E⊗e Jahn–Teller model with spin–orbit splitting: lowest level of a sector

A doublet (σz = ±1, σ₊ = σ₋† = |↑⟩⟨↓|) couples to the two circular components a and b of an untruncated vibration. In units of a's quantum,
H = a†a + b†b + σz + 0.8(aσ₊ + a†σ₋) + 0.8(b†σ₊ + bσ₋).
Enclose the lowest energy E among the states that H connects to |0,0,↓⟩ (no quanta in a, none in b).

Bounds, which may include a small safety margin, are rounded outwards (lower ones down, upper ones up). Gaps, misses and percentage errors come from the printed numbers.

aσ₊ annihilates |0,0,↓⟩, and b†σ₊ and a†σ₋ alternately generate |0,0,↓⟩, |0,1,↑⟩, |1,1,↓⟩, |1,2,↑⟩, |2,2,↓⟩, …. In this chain d(n) = ⟨n|H|n⟩ and β(n) = ⟨n−1|H|n⟩², counting sites from 0.
|j,j,↓⟩: d(2j) = j + j − 1 = 2j − 1, β(2j) = 0.64j.
|j,j+1,↑⟩: d(2j+1) = j + (j+1) + 1 = 2j + 2, β(2j+1) = 0.64(j+1).
Thus d = −1, 2, 1, 4, 3, 6, 5, 8, … and β = 0, 0.64, 0.64, 1.28, 1.28, 1.92, 1.92, 2.56, ….

For any weight q > 0, a link can lower the energy by at most qψ(n)² + (β/q)ψ(n−1)², by a completed square. So H ≥ diag R, with R(n) = d(n) − q(n) − β(n+1)/q(n+1) and q(0) = 0. The weights q(2j) = 2j and q(2j+1) = 2(j+1) give
R(2j) = 2j − 1 − 2j − 0.32 = −1.32,
R(2j+1) = 2j + 2 − 2(j+1) − 0.32 = −0.32.
So R = −1.32, −0.32, −1.32, −0.32, −1.32, … and E ≥ R(0) = −1.32.

Now keep sites 0 to 3 exact. For the tail, q(2j) = 1.6j and q(2j+1) = 1.6(j+1) give
R(2j) = 2j − 1 − 1.6j − 0.4 = 0.4j − 1.4,
R(2j+1) = 2j + 2 − 1.6(j+1) − 0.4 = 0.4j.
Beyond site 3, R(n) ≥ R(4) = −0.6 ≥ x = −1.2213, so there the pivots of H − x, eliminated inwards by p(n) = d(n) − x − β(n+1)/p(n+1), are at least q(n). From q(4) = 3.2, rounding down:
p(3): 5.2213 − 1.28/3.2 → 4.8213
p(2): 2.2213 − 1.28/4.8213 → 1.9558
p(1): 3.2213 − 0.64/1.9558 → 2.894
p(0): 0.2213 − 0.64/2.894 → 0.0001
All are positive, so E ≥ −1.2213. The state ψ = (200, −55, 22, −5) has Σψ² = 43534 and Σdψ² = −40000 + 6050 + 484 + 100 = −33366, and the links subtract 2(11000√0.64 + 1210√0.64 + 110√1.28) ≥ 19784.9, so ⟨H⟩ ≤ (−33366 − 19784.9)/43534 ≤ −1.2209.

The coupling lowers the level by S = d(0) − E ≈ 0.221. Each row is a separate certificate, whose pivots keep more digits than the worked ones.
last site kept | lower (pivots) | upper (chain cut there) | gap/S | time
1 | −1.227 | −1.199 | 0.13 | 3 ms
2 | −1.2229 | −1.2184 | 0.020 | 4 ms
3 | −1.22116 | −1.22091 | 0.0011 | 3 ms
4 | −1.221114 | −1.221093 | 9.5e-5 | 3 ms
5 | −1.22110722 | −1.22110642 | 3.6e-6 | 3 ms
6 | −1.221107072 | −1.221107027 | 2.0e-7 | 2 ms

The bound −1.32 misses by 45% of S, of which 72% is ⟨R⟩ − R(0) and 28% the dropped squares. Uncertified, ⟨a†a⟩ ≈ 0.0124, ⟨b†b⟩ ≈ 0.0831 and ⟨σz⟩ ≈ −0.859.

Second-order perturbation theory about site 0 gives −1 − 0.64/3 ≈ −1.21333, which is too high by 3.5% of S. Fourth order adds (0.64/3²)(0.64/3 − 0.64/2) ≈ −0.00759, and the sum, −1.22092, is too high by 0.085% of S.

With the couplings scaled by λ, new round weights, and the miss and S taken from each row's upper bound:
λ | bound from the least R | E | its miss/S
0.25 | −1.02000 | [−1.01337, −1.01336] | 50%
0.5 | −1.0800 | [−1.0539, −1.0538] | 49%
1.5 | −1.720 | [−1.521, −1.520] | 38%
2 | −2.280 | [−1.980, −1.979] | 31%
3 | −3.880 | [−3.460, −3.459] | 17%